Stretching zero-point energy of fluoromethyl azide

Consider the 6 bonds of fluoromethyl azide (SMILES [N-]=[N+]=NCF), with the dihedral F–C–N–N near 70°, leaving out all other motion: 1 is C–F (1.375 Å, a = 2.09 Å⁻¹); 2 is C–N (1.443 Å, a = 2.02 Å⁻¹); 3 is N–N (1.234 Å, a = 2.66 Å⁻¹); 4 is N–N (1.134 Å, a = 2.45 Å⁻¹); 5 is C–H (1.106 Å, a = 1.97 Å⁻¹); 6 is C–H (1.099 Å, a = 1.93 Å⁻¹). With Δrᵢ a bond's extension and aᵢ its Morse parameter, let xᵢ = aᵢΔrᵢ ∈ ℝ, pᵢ = −i∂/∂xᵢ and yᵢ = 1 − exp(−xᵢ). Wilson's kinetic matrix and B3LYP/def2-SVP force constants, rounded and without couplings under 0.4%, give symmetric matrices g and f. In cm⁻¹, H = p·gp + y·fy, with

p·gp = 10p₁² + 10.6p₂² + 17p₃² + 14.5p₄² + 70.4p₅² + 67.5p₆² − 4.4p₁p₂ − 3.5p₁p₅ − 3.7(p₁p₆ + p₅p₆) − 6p₂p₃ − 4.1p₂p₅ − 3.1p₂p₆ − 16p₃p₄,
y·fy = 32400y₁² + 31700y₂² + 39800y₃² + 83700y₄² + 33000y₅² + 36300y₆² + 9400y₁y₂ − 1600y₁y₃ + 1800y₁y₄ + 2900y₁y₅ + 2600y₁y₆ + 3600y₂y₃ − 3200y₂y₄ + 2200y₂y₅ + 1700y₂y₆ + 9200y₃y₄ + 450y₄y₅ + 560y₅y₆.

Bound its lowest eigenvalue E. All claims are about this model, not about experiment.

Bounds, including any figure marked "at least", are rounded outwards (lower ones down, upper ones up); within lower bounds, ε and d·η/2 are rounded up, and the bonds' energies down. The percentages below come from the printed numbers.

Uncoupled, each bond would be a Morse oscillator with energy √(gᵢᵢfᵢᵢ) − gᵢᵢ/4, in all 566.710 + 577.022 + 818.307 + 1098.033 + 1506.605 + 1548.452 = 6115.129. Since |2gᵢⱼpᵢpⱼ| ≤ ε(gᵢᵢpᵢ² + gⱼⱼpⱼ²) for ε = |gᵢⱼ|/√(gᵢᵢgⱼⱼ), and likewise for f, paying for the cross terms leaves the shares (0.648, 0.428, 0.266, 0.49, 0.831, 0.843) of the gᵢᵢ and (0.729, 0.709, 0.846, 0.865, 0.906, 0.927) of the fᵢᵢ. So E ≥ 389.6 + 318.18 + 389.07 + 715.44 + 1307.91 + 1369.52 = 4489.72, and with one quantum in bond 2 the next level is at least 5119.29.

Completing a square with any vector field F(x) gives p·gp ≥ div F − F·g⁻¹F. Take F = N(y − η) for a matrix N with diagonal d, so that div F = Σdᵢ(1 − yᵢ), and put η = f⁻¹d/2. What remains is a quadratic form, and

E ≥ tr N − d·η/2 whenever f − Nᵀg⁻¹N ⪰ 0.

For N = diag(487.6, 403.2, 480.4, 796.5, 1453.5, 1493.9) that matrix has the pivots 7010, 14100, 18600, 8580, 1770, 3.89, and E ≥ 5115.1 − 35.81. The choice N = √(gf) makes the matrix vanish. Its trace is half the sum of the harmonic frequencies 1016.9, 1140.1, 1383.7, 2345.8, 3033.3, 3138.5, which before their rounding is at least 6029.16. It has d = (555.41, 558.22, 765.47, 1063.59, 1522.51, 1563.96) and η = (0.00585, 0.00640, 0.00877, 0.00587, 0.0224, 0.0210), whose unrounded values give d·η/2 ≤ 43.36.

From above, take the product of exp(−bᵢ(1 − mᵢ)xᵢ + bᵢyᵢ), with b = (56.92, 54.69, 48.39, 75.98, 21.65, 23.19) and means ⟨y⟩ = m = (0.00604, 0.00668, 0.00945, 0.00606, 0.0224, 0.021). Its energy is 3036.98 (kinetic) + 3036.87 (variances) + 44.38 (m·fm). Ritz's method multiplies it by polynomials in y. Each distance below is to the best opposite bound, 5985.80 or 5986.29, relative to the anharmonic correction 43.36.

method | bound | distance | time
N diagonal | ≥ 5079.29 | 2090% | 30 ms
N on bonds that meet (22 entries) | ≥ 5901.4 | 196% | 40 ms
N full (36 entries) | ≥ 5985.80 | 1.1% | 20 ms
degree 0 (1 function) | ≤ 6118.3 | 306% | 40 ms
degree 2 (28 functions) | ≤ 5996.3 | 24% | 50 ms
degree 4 (210 functions) | ≤ 5987.1 | 3.0% | 60 ms
degree 6 (924 functions) | ≤ 5986.36 | 1.3% | 80 ms
degree 8 (3003 functions) | ≤ 5986.29 | 1.1% | 200 ms

Temple's inequality cannot start, since 5119.29 is 867 below the trial energy. So 5985.80 ≤ E ≤ 5986.29 for fluoromethyl azide, and the uncoupled value is too high by at least 120.

Forcing some entries of N to zero, and maximizing its trace again, shows what the 5 kinds of pair with the largest |NᵢⱼNⱼᵢ| are worth; the loss is the fall in the lower bound. Couplings are relative to the geometric mean of the diagonal, and the correlation of the y's is the Ritz state's.

pairs | bonds | in g | in f | correlation | loss
(3,4) | N–N, N–N | −0.510 | 0.080 | −0.309 | 420
(2,3) | C–N, N–N | −0.223 | 0.051 | −0.150 | 93
(2,4) | C–N, N–N | 0 | −0.031 | 0.008 | 35
(1,2) | C–F, C–N | −0.214 | 0.147 | −0.184 | 40
(1,5) | C–F, C–H | −0.066 | 0.044 | −0.047 | 17

For other masses, recalculate the full N, and the Ritz value at degree 8 with b and m adapted to the new g. A deuteron on bond 5 makes g₅₅ = 37.97 and 5586.15 ≤ E ≤ 5586.65. A deuteron on bond 6 makes g₆₆ = 36.37 and 5574.80 ≤ E ≤ 5575.29. In this model deuterium therefore prefers bond 6 (C–H), by at least 10 cm⁻¹.

Gaps and ratios use the printed bounds unless stated. Intermediate decimals and uncertified values are each rounded from full precision. The final lower bound is that of the full N, kept to eight decimals.